Ground-state bootstrap of coupled anharmonic modes

On the whole of ℝ², with ħ = 1, H = ½(p_x² + p_y²) + V and
  V = −x² + 0.25x⁴ + 0.5y⁴ + 0.25x − 0.25xy².
Bound the ground energy E₀ on both sides.

Bounds, including derived ones, are rounded outwards (lower ones down, upper ones up). Widths, growth factors and percentages come from the printed numbers, and keep two significant digits.

The ground state is invariant under y → −y. The partial derivatives of V are
  V_x = x³ − 0.25y² − 2x + 0.25
  V_y = 2y³ − 0.5xy
Stationarity, ⟨[H, O]⟩ = 0, gives
  O = xp_x: ⟨p_x²⟩ = ⟨x⁴⟩ − 0.25⟨xy²⟩ − 2⟨x²⟩ + 0.25⟨x⟩
  O = yp_y: ⟨p_y²⟩ = 2⟨y⁴⟩ − 0.5⟨xy²⟩
  O = p_x: ⟨x³⟩ − 0.25⟨y²⟩ − 2⟨x⟩ + 0.25 = 0
So E₀ = ⟨ε⟩, with ε = 0.75x⁴ + 1.5y⁴ − 0.625xy² − 2x² + 0.375x.

Every state has ⟨O†O⟩ ≥ 0, and the ground state also has ⟨O†[H, O]⟩ ≥ 0, as O cannot lower its energy. For O = ∂_x + W, with a polynomial W, these are ⟨P⟩ ≥ 0 and ⟨N⟩ ≥ 0, where
  P = xV_x + W² − W_x, N = ½V_xx − 2WV_x + 0.5|∇W|², and likewise in the other variables.

From below:
  O = ∂_x + 0.7 + 0.2x − 0.1x² − 0.9y²: P₁ = 1.01x⁴ + 0.18x²y² + 0.81y⁴ − 0.04x³ − 0.61xy² − 2.1x² − 1.26y² + 0.73x + 0.29
  O = ∂_y + y: P₂ = 2y⁴ − 0.5xy² + y² − 1
  ε − 0.5P₁ − 0.5P₂ = 0.245x⁴ − 0.09x²y² + 0.095y⁴ + 0.02x³ − 0.07xy² − 0.95x² + 0.13y² + 0.01x + 0.355
This equals −0.67 + vᵀGv, where the positive pivots of G's Gaussian elimination show that it is a sum of squares:
  v = (y², x², x, 1), G = [0.095, −0.045, −0.035, 0.065; −0.045, 0.245, 0.01, −0.49; −0.035, 0.01, 0.03, 0.005; 0.065, −0.49, 0.005, 1.025], pivots ≈ 0.095, 0.22, 0.017, 0.024
Hence E₀ ≥ −0.67.

From above:
  O = ∂_x + 1.4x: N₃ = −2.8x⁴ + 0.7xy² + 7.1x² − 0.7x − 0.02
  O = ∂_y + 2.2y: N₄ = −8.8y⁴ + 2.2xy² + 3y² − 0.25x + 2.42
  −ε − 0.27N₃ − 0.22N₄ − 0.03V_x = 0.006x⁴ + 0.436y⁴ − 0.03x³ − 0.048xy² + 0.083x² − 0.6525y² − 0.071x − 0.5345
This equals −0.85 + vᵀGv:
  v = (y², x², x, 1), G = [0.436, 0, −0.024, −0.32625; 0, 0.006, −0.015, 0.01; −0.024, −0.015, 0.063, −0.0355; −0.32625, 0.01, −0.0355, 0.3155], pivots ≈ 0.44, 0.0060, 0.024, 0.021
Hence E₀ ≤ 0.85.

Give weight 1 to x and y and weight 2 to each momentum. Both conditions, for all O up to a total weight, and stationarity, for products of two such O, form a semidefinite program in the moments. Its least and greatest ⟨H⟩ bound E₀, and its duals are checked exactly. The width between the bounds is relative to the zero-point energy, E₀ − min V ≈ 1.51.

constraints | free moments | lower | upper | width | seconds
⟨V⟩ with position moments only | 8 | −1.3611 | none | — | 0.02
weight 2, without ⟨O†[H, O]⟩ ≥ 0 | 7 | −0.57 | none | — | 0.03
weight 2 (8 operators) | 10 | −0.57 | 0.81 | 0.91 | 0.04
weight 3 (16 operators) | 20 | 0.098 | 0.50 | 0.27 | 0.08
weight 4 (30 operators) | 30 | 0.1508 | 0.26 | 0.072 | 0.2
weight 5 (50 operators) | 48 | 0.151907 | 0.1564 | 0.0030 | 0.7
weight 6 (80 operators) | 65 | 0.15192508 | 0.151984 | 3.9×10⁻⁵ | 3
weight 7 (120 operators) | 93 | 0.15192553 | 0.15192587 | 2.3×10⁻⁷ | 14

Trial states give E₀ ≤ 0.1544 (Hartree product) and E₀ ≤ 0.15192555 (44 oscillator states a variable). The bootstrap's upper bound passes the first at weight 6.

With constraints left out at weight 5, each bound's distance from the opposite end of the best interval, [0.15192553, 0.15192555], grows by the factor in brackets:

restriction | lower | upper
momenta appear in no product | 0.113 (×2100) | 0.63 (×110)
no product of two momenta | 0.15129 (×34) | 0.31 (×35)
⟨O†O⟩ only without momenta | 0.1479 (×220) | 0.194 (×9.4)
⟨O†[H, O]⟩ ≥ 0 only to weight 4, stationarity kept | 0.1508 (×61) | 0.26 (×24)
⟨O†O⟩ only to weight 4 | 0.15164 (×15) | 0.180 (×6.3)

The same constraints bound other means. The further columns are uncertified.

mean of | certified at weight 5 | a loose optimum at weight 2, without ⟨O†[H, O]⟩ ≥ 0 | Hartree product state
x | [−0.834, −0.809] | −0.031 | −0.82
x² | [1.405, 1.418] | 2.06 | 1.41
y² | [0.33768, 0.33848] | 0.50 | 0.34
x²y² | [0.4623, 0.4655] | 1.02 | 0.47
x⁴ | [3.517, 3.562] | 4.25 | 3.53
p_x² | [0.566, 0.584] | 0.12 | 0.57

The covariance of x² and y² is in [−0.0177, −0.0089], so they are anticorrelated. The variance of x is at least 0.709, so the dipole sum rule makes its polarizability at least 4 × 0.709² ≥ 2.010. A Gaussian with variances 0.31 and 0.32, centred at (−1.1, 0), gives E₀ ≤ 0.2413, above the best upper bound by 5.9% of the zero-point energy.